The one-dimensional soft-Coulomb model of [He–H–H]⁺

Three electrons on a continuous line repel by w(r) = 1/√(r² + 1), in atomic units. Fixed nuclei of charges 2, 1 and 1 at x = −4, 0 and 4 attract each with v(x) = −2/√((x + 4)² + 1) − 1/√(x² + 1) − 1/√((x − 4)² + 1). E is the lowest doublet, and E′ the lowest quartet. Nuclear repulsion is not included.

Bounds, including those on v and orbital energies, are rounded outwards (lower ones down, upper ones up). Gaps come from the printed numbers.

Cutting the line at ±13 with Neumann conditions can only lower E, and v ≥ −0.357 outside. With one, two or three electrons out there, their repulsion dropped and the rest bounded as below, the energy is at least −3.095 − 0.357 = −3.452, −1.871 − 2 × 0.357 = −2.585 or −3 × 0.357 = −1.071. So a lower bound for |x| < 13 holds on the whole line, up to −3.452.

At the nuclei, v(−4) = −2 − 1/√17 − 1/√65 = −2.367, v(0) = −2/√17 − 1 − 1/√17 = −1.728 and v(4) = −2/√65 − 1/√17 − 1 = −1.491. Inside the cuts, orbitals 1 to 5 have energies of at least −1.871, −1.450, −1.216, −1.093, −0.831. Dropping w gives E ≥ −2 × 1.871 − 1.450 = −5.192.

A preliminary trial state gives E ≤ −3.99. Bazley's inequality w ≥ P[P(w + c)⁻¹P]⁻¹P − c holds for any projection P and shift c > 0. If P keeps the orbital products with energy under the cutoff −3.99 + 3c, all others stay at or above −3.99, and a finite matrix gives the bound. Projected singly, the pairs in the orbitals (1,1,2), even or odd under exchange, would trade means for harmonic means:
pair | number | ⟨w⟩ | 1/⟨1/(w + 0.02)⟩ − 0.02
(1,1) even | 1 | 0.741 | 0.666
(1,2) odd | 1.5 | 0.337 − 0.033 ≈ 0.304 | 0.264
(1,2) even | 0.5 | 0.337 + 0.033 ≈ 0.370 | 0.288
First order is about −5.192 + 0.741 + 1.5 × 0.304 + 0.5 × 0.370 ≈ −3.810. The cutoff −3.93 keeps 24 doublets and gives −4.027. The best trial state's main configurations in the first eight orbitals have these uncertified weights.
orbitals | energy | in that matrix's lowest state | in the best trial state
(1,1,3) | −2 × 1.871 − 1.216 = −4.958 | 0.5190 | 0.4990
(1,1,2) | −2 × 1.871 − 1.450 = −5.192 | 0.3940 | 0.3783
(1,1,4) | −2 × 1.871 − 1.093 = −4.835 | 0.0526 | 0.0512
(1,2,3) | −1.871 − 1.450 − 1.216 = −4.537 | 0.0131 | 0.0228
(1,2,4) | −1.871 − 1.450 − 1.093 = −4.414 | 0.0125 | 0.0177
(1,3,5) | −1.871 − 1.216 − 0.831 = −3.918 | left out | 0.0052
(2,2,3) | −2 × 1.450 − 1.216 = −4.116 | 0.0027 | 0.0043
all others | – | 0.0061 | 0.0215

Rayleigh–Ritz with walls at ±13 gives upper bounds, and gaps are relative to w's effect, 1.19.
c | cutoff | Neumann states | lower | upper | gap | time
0.02 | −3.93 | 24 | −4.027 | −3.982 | 3.8% | 60 ms
0.2 | −3.39 | 66 | −4.011 | −3.998 | 1.1% | 80 ms
0.5 | −2.49 | 238 | −4.0049 | −4.0013 | 0.30% | 80 ms
1 | −0.99 | 928 | −4.00304 | −4.00217 | 0.073% | 0.40 s
So −4.00304 ≤ E ≤ −4.00217. Removing electrons in turn (the least spin is lowest, by Lieb–Mattis) leaves [He–H–H]²⁺ in [−3.09404, −3.09403], costing 0.90813 to 0.90901, then [He–H–H]³⁺ in [−1.87022, −1.87021], costing 1.22381 to 1.22383.

The same method encloses the other state.
state | bound without w (inside the cuts) | main orbitals and weight | lower | upper | minus E
lowest quartet | −4.537 | (1,2,3), 76% | −3.815376 | −3.815358 | [0.186794, 0.187682]

Moving the three nuclei gives:
spacings | nuclear repulsion | that plus E | E′ − E
3, 3 | 3w(3) + 2w(6) = 1.2775 | [−3.1035, −3.1016] | [0.28894, 0.29125]
3.5, 3.5 | 3w(3.5) + 2w(7) = 1.1070 | [−3.0650, −3.0631] | [0.22893, 0.23109]
4, 4 | 3w(4) + 2w(8) = 0.975676 | [−3.02737, −3.02649] | [0.186794, 0.187682]
4.5, 4.5 | 3w(4.5) + 2w(9) = 0.8717 | [−2.9970, −2.9949] | [0.15581, 0.15809]
5.5, 5.5 | 3w(5.5) + 2w(11) = 0.7177 | [−2.9560, −2.9515] | [0.11793, 0.12248]
The total rises at each step outwards.